CH₃⁸⁺ as an irregular cluster: a lower bound from the local energy of a combination of Slater functions

An electron moves around these fixed nuclei, with positions (x, y, z) in bohr:
  1: charge 6 at (−0.01, 0, 0)
  2: charge 1 at (0.53, −0.26, 0.25)
  3: charge 1 at (0.9, 0.16, 0)
  4: charge 1 at (0.34, 0.5, 0.23)
E is the ground-state energy. In atomic units, without the constant repulsion between the nuclei, H = −∇²/2 + V, where V is the sum over the nuclei of −(charge)/(distance from the nucleus). Write Δ for ∇².
A variational calculation with many Gaussians gives E ≈ −22.193 (computed). The task is to prove a lower bound without a basis set.

Terms that are alike share a coefficient, and are written as sums:
  Σ is over all the nuclei
  Σ_A is over nucleus 1
  Σ_B is over nucleus 2
  Σ_C is over nucleus 3
  Σ_D is over nucleus 4
  Σ_K is over the pair (2, 3), 0.61 apart
  Σ_L is over the pair (1, 2), 0.65 apart
  Σ_M is over the pair (1, 4), 0.65 apart
  Σ_N is over the pair (3, 4), 0.69 apart
  Σ_O is over the pair (2, 4), 0.78 apart
  Σ_P is over the pair (1, 3), 0.92 apart
Inside a sum, a is the electron's distance from the first nucleus and b from the second. So |∇a| = 1 and Δa = 2/a, and c = ∇a·∇b is the cosine of the angle between the directions to the two nuclei. Also r² = x² + y² + z².

For a positive function P, which may have cusps but no kink across a surface, the local energy of φ = P is
  W = Hφ/φ = V − ΔP/(2P).
For any state ψ, integration by parts gives ⟨ψ|H − W|ψ⟩ = ∫|∇ψ − ψ∇φ/φ|²/2 ≥ 0, so E ≥ inf W (Barta's inequality). If P is a linear combination of fixed functions, W ≥ a given bound is one linear constraint on the coefficients for each point, so the best bound comes from linear programs, and needs no integrals. Only a few constraints are active. Adding a multiple of f to P changes W at the rate ((V − W)f − Δf/2)/P. The sum of these rates, weighted by the active constraints' Lagrange multipliers, is the rate at which the best bound starts to change, so it gives the coefficient's sign. The exception is an f that outgrows P far away, as a negative coefficient would then make P negative. Limits are for ε → 0⁺. Where W diverges, the constraint is that its leading coefficient is not negative, and the rates are those of that coefficient. The rates use the printed coefficients. Multipliers and optimized values are only computed. The multipliers add up to 1, apart from those where W diverges, and negligible ones are left out. “Proved” means that P > 0 and W ≥ the bound were verified for all configurations by interval arithmetic on boxes, with 1/r as a coordinate far away, and with each pole bounded through its coefficient. Proved bounds are rounded down, and the gaps and their percentages come from the bounds and E as printed.

Far away, W tends to −k²/2 if P falls off as exp(−kr), so the bound can only approach E if k ≤ √(−2E) ≈ 6.66. Start with equal orbitals on all the nuclei, P = Σ(exp(−5.6a)). At a nucleus, W has a pole with coefficient 5.6/P minus the charge. For one nucleus of each kind:
  nucleus 1: P ≈ 1.058, coefficient −0.707
  nucleus 2: P ≈ 1.071, coefficient 4.229
  nucleus 3: P ≈ 1.058, coefficient 4.293
  nucleus 4: P ≈ 1.059, coefficient 4.288
A negative pole leaves W unbounded below, so this gives no bound.

Each new term comes from a scan of simple ones, with exponents and constants sized from the variational calculation. Every candidate in turn is added, with all the coefficients roughly optimized, and is set aside if that fails or makes them very large. One of the rest is picked by how close its bound comes to the computed E, with a penalty for a long formula. The other candidates shown are sampled afterwards, favouring those that gain, but leaving out any that beat it or nearly tie. Pairs of the candidates shown are tried too, though some may be skipped. A pair is kept only if it looks clearly better than those tried that include the term picked and have no tiny coefficient. The search also tries dropping a term that it added earlier. These tries are reported only when they are adopted.

Round 1. About 210 candidates are tried for a term βf, including these:
  f = exp(−5.6√(0.1 + r²)), Δf = (31.36r²/(0.1 + r²) + 5.6r²/((0.1 + r²)√(0.1 + r²)) − 16.8/√(0.1 + r²)) exp(−5.6√(0.1 + r²)).
  f = Σ_A(exp(−5.6a)/(0.5 + a)), Δf = Σ_A((−11.2/(a(0.5 + a)) + 31.36/(0.5 + a) − 2/(a(0.5 + a)²) + 11.2/(0.5 + a)² + 2/(0.5 + a)³) exp(−5.6a)).
  f = Σ_L((a² − b²) exp(−10a)), Δf = Σ_L((−60a + 20b²/a + 100a² − 100b² + 40bc) exp(−10a)).
  f = Σ_L((a − b)² exp(−2.8a − 2.8b)), Δf = Σ_L((4(a − b)/a − 5.6(a − b)²/a − 4(a − b)/b − 5.6(a − b)²/b + 4(1 − c) + 15.68(1 + c)(a − b)²) exp(−2.8a − 2.8b)).
With all the coefficients optimized again:
  f | best β | bound
  exp(−5.6√(0.1 + r²)) | −0.73 | −30
  Σ_A(exp(−5.6a)/(0.5 + a)) | 1.8 | −27
  Σ_L((a² − b²) exp(−10a)) | −0.62 | −33
  Σ_L((a − b)² exp(−2.8a − 2.8b)) | no bound
Keep Σ_A(exp(−5.6a)/(0.5 + a)), so that P = Σ(exp(−5.6a)) + β Σ_A(exp(−5.6a)/(0.5 + a)).
With β = 2, E ≥ −27.1 is proved, which leaves a gap of 4.9 to the computed E.
At the optimum, the active constraint is:
  (1) (0.23, 0.06, 0.09), 0.26 from nucleus 1: multiplier 1

Round 2. About 210 candidates are tried for a term γf, including these:
  f = y² exp(−5.6√(0.1 + r²))/(0.1 + r²), Δf = (2/(0.1 + r²) − 39.2y²/((0.1 + r²)√(0.1 + r²)) − 14y²/(0.1 + r²)² + 31.36r²y²/(0.1 + r²)² + 28r²y²/((0.1 + r²)²√(0.1 + r²)) + 8r²y²/(0.1 + r²)³) exp(−5.6√(0.1 + r²)).
  f = Σ_L(exp(−4.48a − 1.12b)), Δf = Σ_L((−8.96/a − 2.24/b + 1.2544(17 + 8c)) exp(−4.48a − 1.12b)).
  f = z exp(−10√(0.1 + r²)), Δf = (100r²z/(0.1 + r²) + 10r²z/((0.1 + r²)√(0.1 + r²)) − 50z/√(0.1 + r²)) exp(−10√(0.1 + r²)).
  f = y exp(−5.6√(0.1 + r²))/(0.1 + r²), Δf = (−28y/((0.1 + r²)√(0.1 + r²)) − 10y/(0.1 + r²)² + 31.36r²y/(0.1 + r²)² + 28r²y/((0.1 + r²)²√(0.1 + r²)) + 8r²y/(0.1 + r²)³) exp(−5.6√(0.1 + r²)).
  f = Σ_O(b exp(−5.6a)), Δf = Σ_O((2/b − 11.2b/a + 31.36b − 11.2c) exp(−5.6a)). It outgrows P far away, so γ ≥ 0.
  f = Σ_C(exp(−5.6a)/(0.5 + a)), Δf = Σ_C((−11.2/(a(0.5 + a)) + 31.36/(0.5 + a) − 2/(a(0.5 + a)²) + 11.2/(0.5 + a)² + 2/(0.5 + a)³) exp(−5.6a)).
With all the coefficients optimized again:
  f | rate at (1) | best γ | bound
  y² exp(−5.6√(0.1 + r²))/(0.1 + r²) | −0.49 | −0.32 | −26.9
  Σ_L(exp(−4.48a − 1.12b)) | 1.8 | 50 | −24.7
  z exp(−10√(0.1 + r²)) | 0.056 | 6.3 | −26.8
  y exp(−5.6√(0.1 + r²))/(0.1 + r²) | 1.3 | 0.094 | −27.0
  Σ_O(b exp(−5.6a)) | −0.50 | no gain (meaning under about 1% of what is left to gain)
  Σ_C(exp(−5.6a)/(0.5 + a)) | −0.24 | −0.34 | −26.9
Keep Σ_L(exp(−4.48a − 1.12b)), so that P = Σ(exp(−5.6a)) + β Σ_A(exp(−5.6a)/(0.5 + a)) + γ Σ_L(exp(−4.48a − 1.12b)).
With γ = 50 and β = 30, E ≥ −24.8 is proved, which leaves a gap of 2.6.
At the optimum, the active constraint is:
  (1) (−0.04, 0.19, −0.02), 0.19 from nucleus 1: multiplier 1

Round 3. So far k = 5.6. Try other values in P = Σ(exp(−ka)) + β Σ_A(exp(−ka)/(0.5 + a)) + γ Σ_L(exp(−0.8ka − 0.2kb)), optimizing the coefficients for each:
  k = 4.7: set aside (meaning that the optimization failed, or made a coefficient far larger)
  k = 5.3: set aside
  k = 5.6: −24.71
  k = 5.7: −24.87
  k = 6.2: −25.46
  k = 6.6: −25.95
So k stays at 5.6.

Round 4. About 210 candidates are tried for a term δf, including these:
  f = Σ_M(exp(−5.6a)/(0.5 + b)), Δf = Σ_M((−11.2/(a(0.5 + b)) + 31.36/(0.5 + b) − 2/(b(0.5 + b)²) + 11.2c/(0.5 + b)² + 2/(0.5 + b)³) exp(−5.6a)).
  f = Σ_M(exp(−2.8a − 2.8b)/(a + b)), Δf = Σ_M((−5.6/(a(a + b)) − 5.6/(b(a + b)) + 15.68(1 + c)/(a + b) − 2/(a(a + b)²) − 2/(b(a + b)²) + 11.2(1 + c)/(a + b)² + 4(1 + c)/(a + b)³) exp(−2.8a − 2.8b)).
  f = Σ_P(a² exp(−5.6b)), Δf = Σ_P((6 − 11.2a²/b + 31.36a² − 22.4ac) exp(−5.6b)). It outgrows P far away, so δ ≥ 0.
  f = Σ_K(ab exp(−2.8a − 2.8b)), Δf = Σ_K((2a/b + 2b/a − 5.6a(2 + c) − 5.6b(2 + c) + 2c + 15.68ab(1 + c)) exp(−2.8a − 2.8b)). It outgrows P far away, so δ ≥ 0.
  f = Σ_M(exp(−4.48a − 1.12b)), Δf = Σ_M((−8.96/a − 2.24/b + 1.2544(17 + 8c)) exp(−4.48a − 1.12b)).
  f = Σ_C(exp(−5.6a)), Δf = Σ_C((31.36 − 11.2/a) exp(−5.6a)).
With all the coefficients optimized again:
  f | rate at (1) | best δ | bound
  Σ_M(exp(−5.6a)/(0.5 + b)) | 0.078 | 1.4 | −23.94
  Σ_M(exp(−2.8a − 2.8b)/(a + b)) | 0.050 | 0.67 | −24.50
  Σ_P(a² exp(−5.6b)) | −0.00072 | no gain
  Σ_K(ab exp(−2.8a − 2.8b)) | −0.0025 | no gain
  Σ_M(exp(−4.48a − 1.12b)) | 0.058 | 2.1 | −23.99
  Σ_C(exp(−5.6a)) | −0.0044 | no gain
Keep Σ_M(exp(−5.6a)/(0.5 + b)), so that P = Σ(exp(−5.6a)) + β Σ_A(exp(−5.6a)/(0.5 + a)) + γ Σ_L(exp(−4.48a − 1.12b)) + δ Σ_M(exp(−5.6a)/(0.5 + b)).
With δ = 2, γ = 2 and β = 3, E ≥ −23.96 is proved, which leaves a gap of 1.8.
At the optimum, the active constraint is:
  (1) (0, −0.02, −0.18), 0.18 from nucleus 1: multiplier 1

Round 5. About 210 candidates are tried for a term ηf, including these:
  f = Σ_N(exp(−1.12a − 4.48b)), Δf = Σ_N((−2.24/a − 8.96/b + 1.2544(17 + 8c)) exp(−1.12a − 4.48b)).
  f = Σ_N(exp(−2.8a − 5.6b)), Δf = Σ_N((−5.6/a − 11.2/b + 7.84(5 + 4c)) exp(−2.8a − 5.6b)).
  f = Σ_A(exp(−10a)), Δf = Σ_A((100 − 20/a) exp(−10a)).
  f = Σ_A(exp(−15a)), Δf = Σ_A((225 − 30/a) exp(−15a)).
  f = Σ_O((a − b)² exp(−2.8a − 2.8b)), Δf = Σ_O((4(a − b)/a − 5.6(a − b)²/a − 4(a − b)/b − 5.6(a − b)²/b + 4(1 − c) + 15.68(1 + c)(a − b)²) exp(−2.8a − 2.8b)).
  f = Σ_A(a² exp(−15a)), Δf = Σ_A((6 − 90a + 225a²) exp(−15a)).
With all the coefficients optimized again:
  f | rate at (1) | best η | bound
  Σ_N(exp(−1.12a − 4.48b)) | −0.083 | −0.73 | −23.84
  Σ_N(exp(−2.8a − 5.6b)) | −0.012 | −1.5 | −23.91
  Σ_A(exp(−10a)) | −0.43 | −7.6 | −23.07
  Σ_A(exp(−15a)) | −0.95 | −1.2 | −23.28
  Σ_O((a − b)² exp(−2.8a − 2.8b)) | −0.0063 | −12 | −23.82
  Σ_A(a² exp(−15a)) | 0.023 | 48 | −23.32
Keep Σ_A(exp(−10a)), so that P = Σ(exp(−5.6a)) + β Σ_A(exp(−5.6a)/(0.5 + a)) + γ Σ_L(exp(−4.48a − 1.12b)) + δ Σ_M(exp(−5.6a)/(0.5 + b)) + η Σ_A(exp(−10a)).
With η = −8, δ = 4, γ = 8 and β = 14.3, E ≥ −23.08 is proved, which leaves a gap of 0.89.
At the optimum, the active constraints are:
  (1) (0.43, 0.18, −0.02), 0.42 from nucleus 4: multiplier 0.54
  (2) (−0.1, 0, −0.07), 0.11 from nucleus 1: multiplier 0.46

Round 6. About 210 candidates are tried for a term ζf, including these:
  f = Σ_D(a exp(−10a)), Δf = Σ_D((2/a − 40 + 100a) exp(−10a)).
  f = Σ_L(exp(−2.8a − 5.6b)), Δf = Σ_L((−5.6/a − 11.2/b + 7.84(5 + 4c)) exp(−2.8a − 5.6b)).
  f = Σ_P(exp(−2.8a − 5.6b)), Δf = Σ_P((−5.6/a − 11.2/b + 7.84(5 + 4c)) exp(−2.8a − 5.6b)).
  f = Σ_B(exp(−10a)), Δf = Σ_B((100 − 20/a) exp(−10a)).
  f = Σ_B(a² exp(−5.6a)), Δf = Σ_B((6 − 33.6a + 31.36a²) exp(−5.6a)). It outgrows P far away, so ζ ≥ 0.
  f = Σ_L(a² exp(−5.6b)), Δf = Σ_L((6 − 11.2a²/b + 31.36a² − 22.4ac) exp(−5.6b)). It outgrows P far away, so ζ ≥ 0.
  f = Σ_P(ab exp(−5a − 5b)), Δf = Σ_P((2a/b + 2b/a − 10a(2 + c) − 10b(2 + c) + 2c + 50ab(1 + c)) exp(−5a − 5b)).
With all the coefficients optimized again:
  f | rates at (1), (2) | weighted sum | best ζ | bound
  Σ_D(a exp(−10a)) | −0.011, −0.0020 | −0.0069 | −5.4 | −23.03
  Σ_L(exp(−2.8a − 5.6b)) | −0.011, −0.027 | −0.018 | −2.9 | −23.02
  Σ_P(exp(−2.8a − 5.6b)) | 0.15, −0.0062 | 0.078 | 18 | −22.75
  Σ_B(exp(−10a)) | −0.068, −0.0027 | −0.038 | −0.47 | −23.05
  Σ_B(a² exp(−5.6a)) | 0.066, −0.019 | 0.027 | 19 | −22.85
  Σ_L(a² exp(−5.6b)) | −0.060, −0.0025 | −0.034 | no gain
  Σ_P(ab exp(−5a − 5b)) | 0.019, −0.00076 | 0.0099 | 220 | −22.60
Keep Σ_P(ab exp(−5a − 5b)), so that P = Σ(exp(−5.6a)) + β Σ_A(exp(−5.6a)/(0.5 + a)) + γ Σ_L(exp(−4.48a − 1.12b)) + δ Σ_M(exp(−5.6a)/(0.5 + b)) + η Σ_A(exp(−10a)) + ζ Σ_P(ab exp(−5a − 5b)).
With ζ = 200, η = −23, δ = 8, γ = 10 and β = 35, E ≥ −22.61 is proved, which leaves a gap of 0.42.
At the optimum, the active constraints are:
  (1) (0.02, −0.04, −0.1), 0.11 from nucleus 1: multiplier 0.6
  (2) (0.22, 0.19, 0.39), 0.37 from nucleus 4: multiplier 0.4

Round 7. About 210 candidates are tried for a term κf, including these:
  f = Σ_P(exp(−2.8a − 5.6b)).
  f = Σ_M(ab exp(−5a − 5b)), Δf = Σ_M((2a/b + 2b/a − 10a(2 + c) − 10b(2 + c) + 2c + 50ab(1 + c)) exp(−5a − 5b)).
  f = Σ_A(a exp(−15a)), Δf = Σ_A((2/a − 60 + 225a) exp(−15a)).
  f = y exp(−5.6√(0.05 + r²))/(0.05 + r²), Δf = (−28y/((0.05 + r²)√(0.05 + r²)) − 10y/(0.05 + r²)² + 31.36r²y/(0.05 + r²)² + 28r²y/((0.05 + r²)²√(0.05 + r²)) + 8r²y/(0.05 + r²)³) exp(−5.6√(0.05 + r²)).
  f = Σ_N(exp(−4.48a − 1.12b)), Δf = Σ_N((−8.96/a − 2.24/b + 1.2544(17 + 8c)) exp(−4.48a − 1.12b)).
With all the coefficients optimized again:
  f | rates at (1), (2) | weighted sum | best κ | bound
  Σ_P(exp(−2.8a − 5.6b)) | −0.0033, −0.0019 | −0.0027 | −4.4 | −22.59
  Σ_M(ab exp(−5a − 5b)) | −0.0013, 0.011 | 0.0036 | 76 | −22.50
  Σ_A(a exp(−15a)) | 0.028, −0.0043 | 0.015 | 7.6 | −22.52
  y exp(−5.6√(0.05 + r²))/(0.05 + r²) | −0.40, 0.020 | −0.23 | −0.19 | −22.58
  Σ_N(exp(−4.48a − 1.12b)) | −0.011, 0.0020 | −0.0058 | −1.1 | −22.59
Keep Σ_M(ab exp(−5a − 5b)), so that P = Σ(exp(−5.6a)) + β Σ_A(exp(−5.6a)/(0.5 + a)) + γ Σ_L(exp(−4.48a − 1.12b)) + δ Σ_M(exp(−5.6a)/(0.5 + b)) + η Σ_A(exp(−10a)) + ζ Σ_P(ab exp(−5a − 5b)) + κ Σ_M(ab exp(−5a − 5b)).
With κ = 80, ζ = 300, η = −50, δ = 13, γ = 20 and β = 74, E ≥ −22.51 is proved, which leaves a gap of 0.32.

In all, P = Σ(exp(−5.6a)) + 74 Σ_A(exp(−5.6a)/(0.5 + a)) + 20 Σ_L(exp(−4.48a − 1.12b)) + 13 Σ_M(exp(−5.6a)/(0.5 + b)) − 50 Σ_A(exp(−10a)) + 300 Σ_P(ab exp(−5a − 5b)) + 80 Σ_M(ab exp(−5a − 5b))
gives E ≥ −22.51. The gap is 1.4% of the binding energy, −E.